Raising a lower bound a few operators at a time: two Be–S π bonds and one empty orbital of BeS at 1.76 Å

BeS, with its nuclei 1.76 Å apart along z. We keep 4 electrons in 5 atom-centred combinations of RHF/cc-pVTZ orbitals, and freeze the other 16. They are 1 = px(Be), 2 = px(S), 3 = py(Be), 4 = py(S), 5 = sp(Be).

Let a_p and b_p remove an up and a down electron from orbital p, and E_pq = a_p†a_q + b_p†b_q. Then H = Σ h_pq E_pq + ½ Σ (pq|rs) (E_pq E_rs − δ_qr E_ps) is defined by these rounded integrals, with h_pq = h_qp and (pq|rs) = (qp|rs) = (rs|pq). Any others are set to zero. That can drop small repulsion integrals, apart from their mean field, which we add to h. With that and the rounding, this H is only a model of the active space. Energies are in millihartree.
h11 = −941, h22 = −1478, h33 = −941, h44 = −1478, h55 = −893, h12 = −104, h34 = −104
(11|11) = 375, (11|22) = 246, (11|33) = 335, (11|44) = 238, (11|55) = 338, (22|22) = 481, (22|33) = 238, (22|44) = 428, (22|55) = 204, (33|33) = 375, (33|44) = 246, (33|55) = 338, (44|44) = 481, (44|55) = 204, (55|55) = 430
(12|12) = 5, (13|13) = 20, (15|15) = 33, (24|24) = 27, (25|25) = 3, (34|34) = 5, (35|35) = 33, (45|45) = 3
(22|12) = 2, (22|34) = 2, (44|12) = 2, (44|34) = 2, (55|12) = −9, (55|34) = −9
(12|34) = 3, (13|24) = 4, (15|25) = −6, (35|45) = −6

E₀ is the lowest energy of this finite-basis H for 4 electrons with total spin 0. ⟨H⟩ is linear in the moments γ_pq = ⟨E_pq⟩ and Γ(pq|rs) = ⟨E_pq E_rs⟩ − δ_qr γ_ps, the spin-free one- and two-electron reduced density matrices (RDMs). As H is real, we can take the state to be real, with γ_pq = γ_qp and Γ(pq|rs) = Γ(rs|pq) = Γ(qp|sr). Minimizing ⟨H⟩ over all values of the moments that meet a chosen set of necessary conditions is a semidefinite program, and gives a lower bound (the variational 2-RDM method, or bootstrap).

Our operators are the excitations E_pq, the triplet excitations M_pq = √6 b_p†a_q, the singlet pairs S_pq = b_q a_p + b_p a_q, the triplet pairs T_pq = √6 a_q a_p, the hole pairs S† and T†, and c_p = √2 a_p and c†. The square roots only clear fractions. Averaging a state over all directions of its spin leaves γ and Γ unchanged, so we always do so, for trial states too. Then γ and Γ determine the averages of our operators' products. Normal ordering gives
⟨M_pq†M_rs⟩ = 3δ_pr γ_qs − Γ(qp|rs) − 2Γ(qs|rp)
⟨S_pq†S_rs⟩ = Γ(pr|qs) + Γ(ps|qr)
⟨T_pq†T_rs⟩ = Γ(pr|qs) − Γ(ps|qr)
For holes, add 2δ_pq w_rs + 2δ_rs w_pq − δ_ps w_rq − δ_rq w_ps to each Γ(pq|rs), where w = δ − γ.

The N-representability conditions that we impose are:
- Sum rules, two for the number of electrons and one for the total spin: Σ γ_pp = 4, Σ_r Γ(pq|rr) = 3γ_pq and Σ_r Γ(pr|rq) = 0.
- Box bounds: 0 ≤ γ_pp ≤ 2, 0 ≤ Γ(pp|qq) ≤ 4, and any other γ is within ±1 and Γ within ±2.
- ⟨A†A⟩ ≥ 0 for each single operator A above.
- The square O†O has ⟨O†O⟩ ≥ 0 for every real combination O of the operators in a chosen basis, so that their moment matrix ⟨A†B⟩ is positive semidefinite. It has a block for each type of operator, and the constant 1 counts as type E. Complete blocks give the P (S, T), Q (S†, T†) and G (E, M) conditions.

This H is small enough to diagonalize, so we do that first. To make a trial state, we take the main kets of the exact lowest state, and optimize and round their amplitudes. This trial state, which we don't normalize, gives an upper bound. In its kets, pq creates the singlet pair a_p†b_q† + a_q†b_p†, and pp creates a_p†b_p†.
ψ = 100|22 44⟩ + 78|12 44⟩ + 78|22 34⟩ + 38|12 34⟩ + 30|11 44⟩ + 30|22 33⟩ + 9|11 34⟩ + 9|12 33⟩ + 3|13 24⟩ − 2|11 22⟩ + 2|11 33⟩ − 2|33 44⟩
Its energy is U ≈ −3592.031, and its correlation energy, counted from the determinant of its most occupied natural orbitals, is 25. The orbitals hold 0.47, 1.53, 0.47, 1.53 and 0.00 electrons. By the gap we mean U minus the lower bound, and by a gain or loss a rise or fall of the lower bound. We also solve with complete blocks beforehand, and use that bound and E₀ to judge our progress and decide when to stop.

We start with these operators in the basis:
Complete blocks: E
The bound is then −3626.3.

At each step we look for single operators or small groups that would rule out the current minimizer, and shortlist them, mainly by cheap estimates that use ψ. We try each candidate by solving again, and keep the one that raises the bound most per operator. Those that we show or work through are picked afterwards: the winner, and a sample that favours large gains and violations. Choices are made before rounding, and ties or very near ties are broken arbitrarily. Gains, losses and computed bounds follow from the rounded gaps, so a very small gain or loss shows as zero. Moments, matrix entries, weights and other diagnostics are each rounded from unrounded values, so they can disagree in the last digits, or show as zero when small. Numbers are computed in floating point unless they are called proved. Proved bounds are rounded outwards, and the windows between them come from the printed numbers, as do percentages. By the minimizer we mean the optimal moments, taken near their analytic centre if they aren't unique.

The dual solution is a certificate: it writes ⟨H⟩ as the bound plus nonnegative terms, such as weighted squares. A term's slack is its value in ψ, so the slacks add up to the gap and show where the bound, or ψ, falls short. In a tight certificate, an operator's square can therefore have a large weight only if the operator nearly annihilates ψ. A certificate's split into squares isn't unique, so squares that we quote in different places can come from different splits.

Step 1. The gap is 34.3. We try 22 candidates, and show 9.
Terms with most slack, taking at most one from each block: the square of E22 + E44 + 0.23 E12 − 3.15 + … with weight 149 has 12.
(a) The minimizer has Γ(12|12) = −0.08 (0.21 in ψ; coefficient 5 in ⟨H⟩, counting every term with this moment). For A = M21, B = M43, C = M22 and D = M12,
⟨A†A⟩ = 3γ11 − 2Γ(11|22) − Γ(12|21) = 0
⟨A†B⟩ = −Γ(12|43) − 2Γ(13|42) = −0.23, ⟨B†B⟩ = 3γ33 − 2Γ(33|44) − Γ(34|43) = 0
⟨A†C⟩ = 3γ12 − 3Γ(12|22) = 0.52, ⟨B†C⟩ = −Γ(22|34) − 2Γ(23|42) = −0.02, ⟨C†C⟩ = 3γ22 − 3Γ(22|22) = 1.61
⟨A†D⟩ = −3Γ(12|12) = 0.24, ⟨B†D⟩ = −Γ(12|34) − 2Γ(14|32) = 0.55, ⟨C†D⟩ = −3Γ(12|22) = −1.81, ⟨D†D⟩ = 3γ22 − 2Γ(11|22) − Γ(12|21) = 2.92
So O = A + 0.8B − 0.6C − 0.5D has ⟨O†O⟩ = −1.4, against 0.43 in ψ.
Adding M12, M21, M22 and M43 gains 10.1.
(b) The minimizer has Γ(15|15) = −0.15 (0.00 in ψ; coefficient 33 in ⟨H⟩), Γ(11|11) = 0 and Γ(55|55) = 0. For O = S11 + S55,
⟨O†O⟩ = 2Γ(11|11) + 2Γ(55|55) + 4Γ(15|15) = 0.00 + 0.00 − 0.60 = −0.60, against 0.10 in ψ.
Adding S11 and S55 gains 2.9.
Gains from other candidates: M12, M21 and M22 → 7.1; M21 and M22 → 4.3; M43 and M44 → 4.3; S11, S22, S33 and S55 → 8.5; S22, S33 and S55 → 5.4; S33 and S55 → 2.9; S22† and S44† → 4.0.
We keep M12, M21, M22 and M43. The operator M12 + 1.9 M22 puts an electron into the bonding combination of px(Be) and px(S), φ1 + 1.9φ2 (where φ_p is orbital p), which already holds 1.96 electrons. So its square averages to only 0.39 in ψ, against 3.3 for M12 alone. The new certificate has M12 in the square of M21 − 0.55 M22 + 0.48 M43 − 0.22 M12, with weight 19, and its cross terms with M12 supply 4.1 of the coefficient 6 of Γ(12|34) in ⟨H⟩.

Step 2. The gap is 24.18. We try 22 candidates, and show 10.
Terms with most slack: the square of E44 + 0.87 E22 + 0.3 E34 − 3.12 + … with weight 135 has 9.
(a) The minimizer has Γ(12|34) = 0.28 (0.49 in ψ; coefficient 6 in ⟨H⟩) and Γ(11|12) = 0.09 (0.14 in ψ; coefficient 0 in ⟨H⟩). For A = M43, B = M11 and C = M12,
⟨A†A⟩ = 3γ33 − 2Γ(33|44) − Γ(34|43) = 0.05
⟨A†B⟩ = −Γ(11|34) − 2Γ(13|41) = 0.010, ⟨B†B⟩ = 3γ11 − 3Γ(11|11) = 1.16
⟨A†C⟩ = −Γ(12|34) − 2Γ(14|32) = 0.25, ⟨B†C⟩ = 3γ12 − 3Γ(11|12) = 1.91, ⟨C†C⟩ = 3γ22 − 2Γ(11|22) − Γ(12|21) = 3.42
So O = A + 0.7B − 0.5C has ⟨O†O⟩ = −0.10, against 0.22 in ψ.
Adding M11 gains 0.54.
(b) The minimizer has Γ(35|35) = −0.20 (0.00 in ψ; coefficient 33 in ⟨H⟩), Γ(33|33) = 0.00 and Γ(55|55) = 0. For O = S33 + S55,
⟨O†O⟩ = 2Γ(33|33) + 2Γ(55|55) + 4Γ(35|35) = 0.00 + 0.00 − 0.80 = −0.80, against 0.10 in ψ.
Adding S33 and S55 gains 3.88.
(c) The minimizer has Γ(34|44) = 0.580 (0.66 in ψ; coefficient 4 in ⟨H⟩), Γ(33|44) = 0.466 (0.42 in ψ), γ33 = 0.480, γ34 = 0.761, γ44 = 1.43, Γ(34|43) = 0.46 and Γ(44|44) = 0.86. For O = M43 − 0.3 M44,
⟨O†O⟩ = [3γ33 − 2Γ(33|44) − Γ(34|43)] + 0.09[3γ44 − 3Γ(44|44)] − 0.6[3γ34 − 3Γ(34|44)] = 0.048 + 0.154 − 0.326 = −0.124, against 0.009 in ψ.
Adding M44 gains 2.87.
Gains from other candidates: M33 → 0.42; M55 → 0.65; S22, S44 and S55 → 3.58; S44 and S55 → 1.97; S22† and S44† → 3.81; S22†, S44† and S55† → 6.44; S34† and S44† → 2.37.
We keep M44, which flips the spin in py(S). The operator M44 − 1.9 M43 takes an electron from the antibonding combination of py(S) and py(Be), φ4 − 1.9φ3, which holds only 0.04 electrons. So its square averages to only 0.18 in ψ, against 1.3 for M44 alone. The new certificate has M44 in the square of M43 − 0.29 M44 − 0.12 M12 − 0.12 M22 + …, with weight 30, and its cross terms with M44 supply −52 of the coefficient −208 of γ34 in ⟨H⟩.

Step 3. The gap is 21.31. We try 22 candidates, and show 8.
(a) The minimizer has Γ(35|35) = −0.21 (0.00 in ψ; coefficient 33 in ⟨H⟩), Γ(33|33) = 0.04 and Γ(55|55) = 0. For O = S55 + 0.9 S33,
⟨O†O⟩ = 2Γ(55|55) + 1.62Γ(33|33) + 3.6Γ(35|35) = 0.00 + 0.06 − 0.76 = −0.70, against 0.083 in ψ.
Adding S33 and S55 gains 4.09.
(b) The minimizer has Γ(34|34) = −0.04 (0.21 in ψ; coefficient 5 in ⟨H⟩), Γ(34|44) = 0.577 (0.66 in ψ; coefficient 4 in ⟨H⟩), γ33 = 0.441, γ34 = 0.728, γ44 = 1.47, Γ(33|44) = 0.39, Γ(34|43) = 0.39 and Γ(44|44) = 0.95. For O = M43 − 0.6 M44 − 0.3 M34,
⟨O†O⟩ = [3γ33 − 2Γ(33|44) − Γ(34|43)] + 0.36[3γ44 − 3Γ(44|44)] + 0.09[3γ44 − 2Γ(33|44) − Γ(34|43)] − 1.2[3γ34 − 3Γ(34|44)] + 1.8Γ(34|34) − 1.08Γ(34|44) = 0.15 + 0.56 + 0.29 − 0.54 − 0.07 − 0.62 = −0.23, against 0.063 in ψ.
Adding M34 gains 3.44.
(c) The minimizer has Γ(25|25) = −0.50 (0.00 in ψ; coefficient 3 in ⟨H⟩), Γ(22|22) = 1.01 and Γ(23|23) = −0.18. For O = S55 + 0.7 S33 + 0.5 S22,
⟨O†O⟩ = 2Γ(55|55) + 0.98Γ(33|33) + 0.5Γ(22|22) + 2.8Γ(35|35) + 2Γ(25|25) + 1.4Γ(23|23) = 0.00 + 0.04 + 0.51 − 0.59 − 1.00 − 0.25 = −1.29, against 0.59 in ψ.
Adding S22, S33 and S55 gains 5.93.
Gains from other candidates: M15, M25 and M52 → 3.02; S22, S44 and S55 → 3.67; S22†, S34† and S44† → 3.48; S22†, S44† and S55† → 5.63; T35 and T45 → 1.24.
We keep M34, which moves an electron from py(S) to py(Be) and flips its spin. The operator M34 + 1.9 M44 puts an electron into the bonding combination of py(Be) and py(S), φ3 + 1.9φ4, which already holds 1.96 electrons. So its square averages to only 0.39 in ψ, against 3.3 for M34 alone. The new certificate has M34 in the square of M43 + 0.7 M21 − 0.56 M44 − 0.25 M34 + …, with weight 15, and its cross terms with M34 supply 5.4 of the coefficient 6 of Γ(12|34) in ⟨H⟩.

Step 4. The gap is 17.87. We try 22 candidates, and show 12.
Terms with most slack: the square of E22 + E44 + 0.26 E12 − 3.34 + … with weight 114 has 6.4.
(a) The minimizer has Γ(15|15) = −0.20 (0.00 in ψ; coefficient 33 in ⟨H⟩), Γ(35|35) = −0.20 (0.00 in ψ; coefficient 33 in ⟨H⟩), Γ(11|11) = 0.04, Γ(13|13) = −0.07, Γ(33|33) = 0.04 and Γ(55|55) = 0. For O = S55 + 0.7 S11 + 0.7 S33,
⟨O†O⟩ = 2Γ(55|55) + 0.98Γ(11|11) + 0.98Γ(33|33) + 2.8Γ(15|15) + 2.8Γ(35|35) + 1.96Γ(13|13) = 0.00 + 0.04 + 0.04 − 0.56 − 0.56 − 0.14 = −1.18, against 0.09 in ψ.
Adding S11, S33 and S55 gains 7.86.
(b) The minimizer has Γ(15|25) = −0.20 (0.00 in ψ; coefficient −12 in ⟨H⟩) and Γ(22|55) = 0.28 (0.00 in ψ). For A = M25, B = M15 and C = M51,
⟨A†A⟩ = 3γ55 − 2Γ(22|55) − Γ(25|52) = 0.00
⟨A†B⟩ = −2Γ(12|55) − Γ(15|52) = −0.35, ⟨B†B⟩ = 3γ55 − 2Γ(11|55) − Γ(15|51) = 0.56
⟨A†C⟩ = −3Γ(15|25) = 0.59, ⟨B†C⟩ = −3Γ(15|15) = 0.61, ⟨C†C⟩ = 3γ11 − 2Γ(11|55) − Γ(15|51) = 1.26
So O = A + 0.6B − 0.5C has ⟨O†O⟩ = −0.86, against 0.36 in ψ.
Adding M15, M25 and M51 gains 2.47, though none of them helps alone.
(c) The minimizer has Γ(25|25) = −0.49 (0.00 in ψ; coefficient 3 in ⟨H⟩), Γ(22|55) = 0.28 (0.00 in ψ), γ22 = 1.49, γ55 = 0.19 and Γ(25|52) = 0.00. For O = M25 − 0.3 M52,
⟨O†O⟩ = [3γ55 − 2Γ(22|55) − Γ(25|52)] + 0.09[3γ22 − 2Γ(22|55) − Γ(25|52)] + 1.8Γ(25|25) = 0.01 + 0.35 − 0.88 = −0.52, against 0.41 in ψ.
Adding M25 and M52 gains 1.68, though neither helps alone.
Gains from other candidates: M11 → 0.20; M33 → 0.20; S22, S44 and S55 → 3.55; S22 and S55 → 1.79; S44 and S55 → 1.79; S22†, S34† and S44† → 2.54; S22† and S44† → 2.33; S22†, S44† and S55† → 4.81; T35 and T45 → 1.20.
We keep S11, S33 and S55.

Step 5. The gap is 10.01. We try 22 candidates, and show 8.
Terms with most slack: the square of E22 + E44 + 0.29 E12 − 3.47 + … with weight 94 has 4.7.
(a) The minimizer has Γ(34|55) = 0.106 (0.00 in ψ; coefficient −18 in ⟨H⟩), Γ(33|55) = 0, Γ(35|53) = 0, Γ(35|54) = −0.003, Γ(44|55) = 0.16 and Γ(45|54) = 0. For O = T35 − 0.5 T45,
⟨O†O⟩ = [Γ(33|55) − Γ(35|53)] + 0.25[Γ(44|55) − Γ(45|54)] − [Γ(34|55) − Γ(35|54)] = 0.000 + 0.040 − 0.109 = −0.069, against 0 in ψ.
Adding T35 and T45 gains 0.88.
(b) The minimizer has Γ(12|44) = 1.15 (1.27 in ψ; coefficient 4 in ⟨H⟩) and Γ(22|34) = 1.15 (1.27 in ψ; coefficient 4 in ⟨H⟩). For A = T24†, B = T14†, C = T23† and D = T13†,
⟨A†A⟩ = 6 − 3γ22 − 3γ44 + Γ(22|44) − Γ(24|42) = 0.24
⟨A†B⟩ = −3γ12 + Γ(12|44) − Γ(14|42) = −0.56, ⟨B†B⟩ = 6 − 3γ11 − 3γ44 + Γ(11|44) − Γ(14|41) = 1.25
⟨A†C⟩ = −3γ34 + Γ(22|34) − Γ(23|42) = −0.56, ⟨B†C⟩ = Γ(12|43) − Γ(13|42) = 1.02, ⟨C†C⟩ = 6 − 3γ22 − 3γ33 + Γ(22|33) − Γ(23|32) = 1.25
⟨A†D⟩ = Γ(12|34) − Γ(14|32) = 0.53, ⟨B†D⟩ = −3γ34 + Γ(11|34) − Γ(13|41) = −1.80, ⟨C†D⟩ = −3γ12 + Γ(12|33) − Γ(13|32) = −1.80, ⟨D†D⟩ = 6 − 3γ11 − 3γ33 + Γ(11|33) − Γ(13|31) = 3.58
So O = A + 0.5B + 0.5C + 0.3D has ⟨O†O⟩ = −0.18, against 0.017 in ψ.
Adding T13†, T14†, T23† and T24† gains 5.54.
Gains from other candidates: M14, M23 and M24 → 3.34; M23 and M24 → 2.56; S12 → 0.79; S34 → 0.79; T12 and T34 → 0.51; T15 and T25 → 0.88.
We keep T13†, T14†, T23† and T24†. The operator T13† + 1.9 T23† puts an electron into the bonding combination of px(Be) and px(S), φ1 + 1.9φ2, which already holds 1.96 electrons. So its square averages to only 0.48 in ψ, against 3.4 for T13† alone. The new certificate has T13† in the square of T24† + 0.35 T14† + 0.35 T23† + 0.18 T13†, with weight 59.

In tables, O combines the new operators, and perhaps some already in the basis, so that its square has a negative average at the minimizer.

Step 6. The gap is 4.47. We try 22 candidates, and show 8.
Slack in each block or other part of the certificate, leaving out any that rounds to zero: single operators 0.01, E 2.92, M 0.12, S 1.37, T† 0.05.
The off-diagonal moments that lower the minimizer's energy most, relative to ψ, are Γ(24|24) = −0.12 (−0.01 in ψ; coefficient 27 in ⟨H⟩), Γ(12|55) = 0.10 (0.00 in ψ; coefficient −18 in ⟨H⟩), Γ(34|55) = 0.10 (0.00 in ψ; coefficient −18 in ⟨H⟩) and Γ(13|13) = −0.06 (−0.01 in ψ; coefficient 20 in ⟨H⟩).
add | O | ⟨O†O⟩ | in ψ | gain
M13, M23, M41, M42 | M41 + 0.9 M23 − 0.3 M42 + 0.2 M13 | −0.32 | 0.043 | 1.71
M23, M24, M31, M41 | M23 + 0.9 M41 − 0.3 M24 + 0.2 M31 | −0.32 | 0.043 | 1.71
M23, M24, M41, M42 | M23 + M41 − 0.3 M24 − 0.3 M42 | −0.39 | 0.028 | 2.23
M23, M41, M42 | M41 + 0.7 M23 − 0.3 M42 | −0.23 | 0.10 | 1.03
M55 | M21 + 0.8 M55 + 0.5 M43 + 0.2 M12 | −0.094 | 0.052 | 0.06
S34 | S55 + 0.4 S33 − 0.3 S34 | −0.050 | 0.023 | 0.46
S22†, S34†, S44† | S44† + 0.8 S22† + 0.3 S34† | −0.37 | 0.059 | 1.20
S22†, S44† | S22† + S44† | −0.32 | 0.18 | 0.83
We keep M23, M24, M41 and M42. The operator M24 − 1.9 M23 takes an electron from the antibonding combination of py(S) and py(Be), φ4 − 1.9φ3, which holds only 0.04 electrons. So its square averages to only 0.11 in ψ, against 1.2 for M24 alone. The new certificate has M24 in the square of M23 − 0.39 M24 + 0.29 M41 − 0.04 M42, with weight 18, and its cross terms with M24 supply −41 of the coefficient −208 of γ34 in ⟨H⟩.

With 17 operators added, the bound is −3594.271 and the gap is 2.240. We stop here to keep the program small.

Gains from completing one block: M → 1.256; S → 1.581; S† → 1.200; T → 0.410; T† → 0.000.
Completing every block, which gives all of P, Q and G, would leave a gap of 0.415. Adding the T1 and T2 conditions as well, ⟨O†O + OO†⟩ ≥ 0 for every cubic O, would leave 0.043.

To see which of the first 5 choices still matter, we take each out of the final basis in turn:
operators | gain when added | loss if removed now
M12, M21, M22, M43 | 10.1 | 23.54
M44 | 2.87 | 10.38
M34 | 3.44 | 2.10
S11, S33, S55 | 7.86 | 6.45
T13†, T14†, T23†, T24† | 5.54 | 2.59

Call an orbital full if it holds over 1.5 electrons in ψ, empty if under 0.5, and otherwise half-full. This is what the bound loses when a whole class of operators is taken out of the basis, leaving aside the constant and any linear operators:
block | takes electrons from | puts them into | operators | loss
E | empty | empty | 9 | 170.1
E | full | empty | 6 | 24.52
E | empty | full | 6 | 74.4
E | full | full | 4 | 17.02
M | full | empty | 2 | 6.02
M | empty | full | 4 | 23.76
M | full | full | 4 | 19.51
S | empty, empty | – | 3 | 6.45
T† | – | empty, empty | 1 | 1.53
T† | – | empty, full | 2 | 2.59
T† | – | full, full | 1 | 2.59

The sum-of-squares certificate for the conditions that we chose, rounded to rational numbers and verified in exact arithmetic, proves E₀ ≥ −3594.271. These are some of its main squares:
weight | operator | slack
94 | E22 − 0.59 E21 + 0.59 E44 − 1.69 + … | 0.38
61 | E44 − 0.6 E43 − 0.43 E11 − 1.06 + … | 0.14
40 | M43 − 0.49 M44 + 0.27 M21 − 0.17 M22 + … | 0.08
37 | M21 − 0.48 M22 − 0.11 M12 − 0.04 M34 + … | 0.10
31 | T24† + 0.38 T14† + 0.38 T23† + 0.21 T13† | 0.05
25 | E31 + 0.63 E42 + 0.43 E24 + 0.38 E13 + … | 0.08
To see why M43 and M44 go together, note that M43|22 33⟩ = M44|22 34⟩. These kets have amplitudes 30 and 78 in ψ, so they cancel in M43 − 0.38 M44. Its square averages to 0.0087 in ψ, against 0.15 for M43 alone.

With the trial state, we have proved −3594.271 ≤ E₀ ≤ −3592.030, a window of 2.241, or 9.0% of ψ's correlation energy. Our earlier diagonalization gave E₀ ≈ −3592.065, so the lower bound is off by 2.206 and the upper by 0.035.